Antiferromagnetic spin-1 bosons on the Cairo pentagonal lattice at filling 1/2

Each site of the infinite Cairo pentagonal lattice holds any number of spin-1 bosons, with Cartesian components a, b, c, total number n and total spin S. An A site (1/3 of all) has 4 AB bonds, and a B site has 2 AB bonds and 1 BB bond.
H = −Σ_AB K_ij − ¼ Σ_BB K_ij + Σ u_i, with K_ij = a_i†a_j + b_i†b_j + c_i†c_j + h.c. and u = 3n(n − 1) + ¾(S² − 2n).
Bound e, the lowest energy per site at mean density ⟨n⟩ = 1/2.

Bounds and percentage ranges are rounded outwards (lower ends down, upper ends up). Gaps and other percentages come from the printed numbers.

Anderson's bound writes H as a sum of overlapping cluster Hamiltonians h, each at least its lowest level. A chemical potential handles the density: replacing u by v = u + 1.7n shifts e by 0.85. Each h conserves N = Σ n, so small N can be diagonalized (levels at or near the minimum are rounded down, to certified floors). For the tail of large N, h is bounded by a sum of one-site floors, since ±K_ij ≤ n_i + n_j, and S² ≥ 0 gives u ≥ −(9/2)n + 3n².
An AB bond, from A to B, has h = −K₁₂ + ¼v₁ + (4/9)v₂. For N = 0…3 the lowest levels are 0, −0.4233, −0.421, 0.687. For whole n the floor is 0.75n² − 1.7n ≥ 2n − 4.4 on A and (4/3)n² − (101/45)n ≥ 2n − 142/45 on B, so h ≥ 2N − 68/9, which is at least 0.4444 from N = 4 on.
A BB bond has h = −¼K₁₂ + (1/9)(v₁ + v₂). For N = 0…2 the lowest levels are 0, −0.0612, 0.017. For whole n the floor is (1/3)n² − (101/180)n ≥ 0.44n − 301/450 on each end, so h ≥ 0.44N − 301/225, which is at least −0.0178 from N = 3 on.
So e ≥ −0.85 + 4/3 × (−0.4233) + 1/3 × (−0.0612) ≥ −1.435.

Trial states bound e from above. The best Gutzwiller product of one-site states that was found has probabilities P(0), P(1), … ≈ 0.462, 0.470, 0.066, 0.002, <0.001, … with a condensate amplitude of 0.73 on A, and 0.583, 0.389, 0.028, <0.001, … with a condensate amplitude of 0.62 on B. From its unrounded amplitudes, on-site energy 0.217 and hopping −1.279 give e ≤ −1.062. Products of clusters of 2 sites, holding 1/4 of the AB bonds and 1/2 of the BB bonds, give −1.072.

In the table, a cluster's bonds first have equal weights within a class, each with its share of its ends. Then each u, n and bond gets its own weight. The chemical potential is optimized for every entry. Sectors up to the listed N (lower for a row's smaller clusters) are certified one by one, on symmetric states, which hold the lowest level by Perron–Frobenius. A star is all the bonds at one site. An asterisk means that the tail's floor is reached, so a higher N could do better. Gaps from the reweighted bounds to −1.072 are relative to T = 1.28, the size of the hopping energy in the cluster product.
clusters | sites | N ≤ | states in the largest sector | e ≥ (equal) | e ≥ (reweighted) | gap | seconds
bonds | 2, 2 | 11 | 4368 | −1.435 | −1.432 | 28% | 0.7
pairs of adjacent bonds of one class + BB bonds | 3, 3, 2 | 7 | 3312 | −1.343 | −1.328 | 20% | 0.9
stars | 5, 4 | 10 | 110685 | −1.282 | −1.257* | 14% | 21

For the stars, leaving the weights of n, of u or of the bonds unoptimized gives −1.265, −1.266 or −1.266. With all weights free, also making equivalent sites agree on every P(n) up to n = 4 gives −1.256. Thus −1.256 ≤ e ≤ −1.072, and the Gutzwiller bound is too high by 0.78% to 16% of T.

With the hopping scaled by s, using reweighted pairs of adjacent bonds of one class + BB bonds:
s | e ≥ | Gutzwiller e ≤
1/4 | −0.291 | −0.204
1/2 | −0.623 | −0.460
3/4 | −0.971 | −0.750
5/4 | −1.689 | −1.387
3/2 | −2.052 | −1.722
2 | −2.783 | −2.410
As e is concave in s, the true hopping energy at s = 1 is at least (−2.783 + 1.072)/1 = −1.711 and at most (−1.072 + 0.291)/0.75 < −1.041.